Glauber dynamics of a lattice gas on the star lattice 3.12.12

Every site of the star lattice 3.12.12 (each site has 2 triangle bonds and 1 linking bond) has a particle (●) or none (○). A configuration's weight has a factor 1/4 per bond with both ends occupied and 3 per particle. At rate 1 each site is redrawn given the rest. Bound the generator's least nonzero decay rate Δ, for all large periodic systems whose sides are multiples of 6 cells.

All bounds and ranges are rounded outwards (lower limits down, upper ones up). The percentage width comes from the printed bounds.

Dobrushin's bound. A one-site difference between two coupled copies heals at rate 1. It spreads to a neighbour no faster than its influence, the total variation by which it changes that neighbour's law. So Δ ≥ 1 − Σ influence. Throughout, outside neighbours are treated as independent, even if shared or adjacent, which only adds cases. A site's law, as one neighbour (the partner) changes, with one row for each value of its odds:
other neighbours | odds ●:○ without the partner | P(●) if the partner is ●, ○ | influence
triangle bond:
triangle ●, linking ● | 3:16 | 3/67, 3/19 | 144/1273
triangle ●, linking ○ | 3:4 | 3/19, 3/7 | 36/133
triangle ○, linking ○ | 3:1 | 3/7, 3/4 | 9/28
linking bond:
triangle ●● | 3:16 | 3/67, 3/19 | 144/1273
triangle ●○ | 3:4 | 3/19, 3/7 | 36/133
triangle ○○ | 3:1 | 3/7, 3/4 | 9/28
Here 1 − (2·9/28 + 1·9/28) gives Δ ≥ 1/28.

Pairs. Minus the generator is a sum H of projectors hₓ = 1 − (conditional average over site x), which commute unless adjacent, so H² ≥ H + Σ{h,h′} over bonds. Also {h,h′} ≥ −c(h + h′), with c the two sites' maximal correlation given the rest. The largest distinct values:
bond | their odds without each other | joint weights | c²
triangle | 3:1, 3:1 | [[9,12], [12,4]] | 108²/(21·16·21·16) = 81/784
linking | 3:1, 3:1 | [[9,12], [12,4]] | 108²/(21·16·21·16) = 81/784
So the largest c on each bond equals the largest influence, and this gains nothing on Dobrushin.

The coefficient of h may depend on the other sites, which h leaves alone. An exact check shows {h,h′} + ah + a′h′ ≥ 0 with these a, listed by the site's odds without its partner, for partner ●, ○:
linking bond: 3:16 → 0.33, 0.11; 3:4 → 0.37, 0.25; 3:1 → 0.35, 0.28
triangle bond: 3:16 → 0.26, 0.11; 3:4 → 0.37, 0.25; 3:1 → 0.35, 0.28
Over its bonds, a site's a add up to 0.33 + 2·0.26 = 0.85 amid triangle ●●, linking ●; 0.11 + 2·0.37 = 0.85 amid triangle ●●, linking ○; 0.37 + 0.11 + 0.37 = 0.85 amid triangle ●○, linking ●; 0.25 + 0.25 + 0.35 = 0.85 amid triangle ●○, linking ○; 0.35 + 2·0.25 = 0.85 amid triangle ○○, linking ●; 0.28 + 2·0.28 = 0.84 amid triangle ○○, linking ○. The largest possible sum is 0.85, so Δ ≥ 0.15.

Clusters. A semidefinite program shares the products in H² among the bonds and the connected sets of k sites, so that each set's Σb{h,h′} + Σah is ≥ 0 for every boundary. Then Δ ≥ 1 − Σa, summed over the sets that contain a site.
k | shapes | boundary cases | Δ ≥ (each a constant) | Δ ≥ (each a depends on the neighbours) | unknowns in the latter | seconds
2 | 2 | 12 | 0.0357 | 0.164 | 12 | 0.02
3 | 2 | 34 | 0.367 | 0.411 | 42 | 0.07
4 | 3 | 63 | 0.401 | 0.424 | 72 | 0.5
5 | 3 | 114 | 0.412 | 0.433 | 119 | 4
Without the positive products of non-neighbours, k = 5 gives 0.422.

Upper bound. Δ ≤ ⟨H²⟩/⟨H⟩ for any test function. Take Σεₓuₓ, with u = 1, 0 on ●, ○ and ε having phases in multiples of π/3 whose differences have mean cosine −1/2 on triangle bonds and −1 on linking bonds (averaging over the pattern's symmetric images gives every such bond that mean). With dₓ = hₓuₓ, the ratio is 1 + 2Σ_bonds Re(ε*ε′)⟨dd′⟩/Σ_sites |ε|²⟨d²⟩. Each average lies between its extremes over all boundary conditions of a surrounding patch:
patch | ⟨d²⟩ | ⟨dd′⟩ triangle | ⟨dd′⟩ linking | Δ ≤
6 sites (0.01 s) | 0.162 to 0.21 | 0.0395 to 0.0625 | 0.0459 to 0.0575 | 0.594
10 sites (0.02 s) | 0.178 to 0.196 | 0.0443 to 0.0539 | 0.0471 to 0.0533 | 0.534
14 sites (0.04 s) | 0.185 to 0.194 | 0.0474 to 0.0524 | 0.0484 to 0.0524 | 0.507
20 sites (0.6 s) | 0.186 to 0.192 | 0.0487 to 0.0514 | 0.0499 to 0.0515 | 0.487
Per cell, the last is 1 + (−6·0.0487 − 6·0.0499)/(6·0.192). So 0.433 ≤ Δ ≤ 0.487, a width of 11% of the upper bound.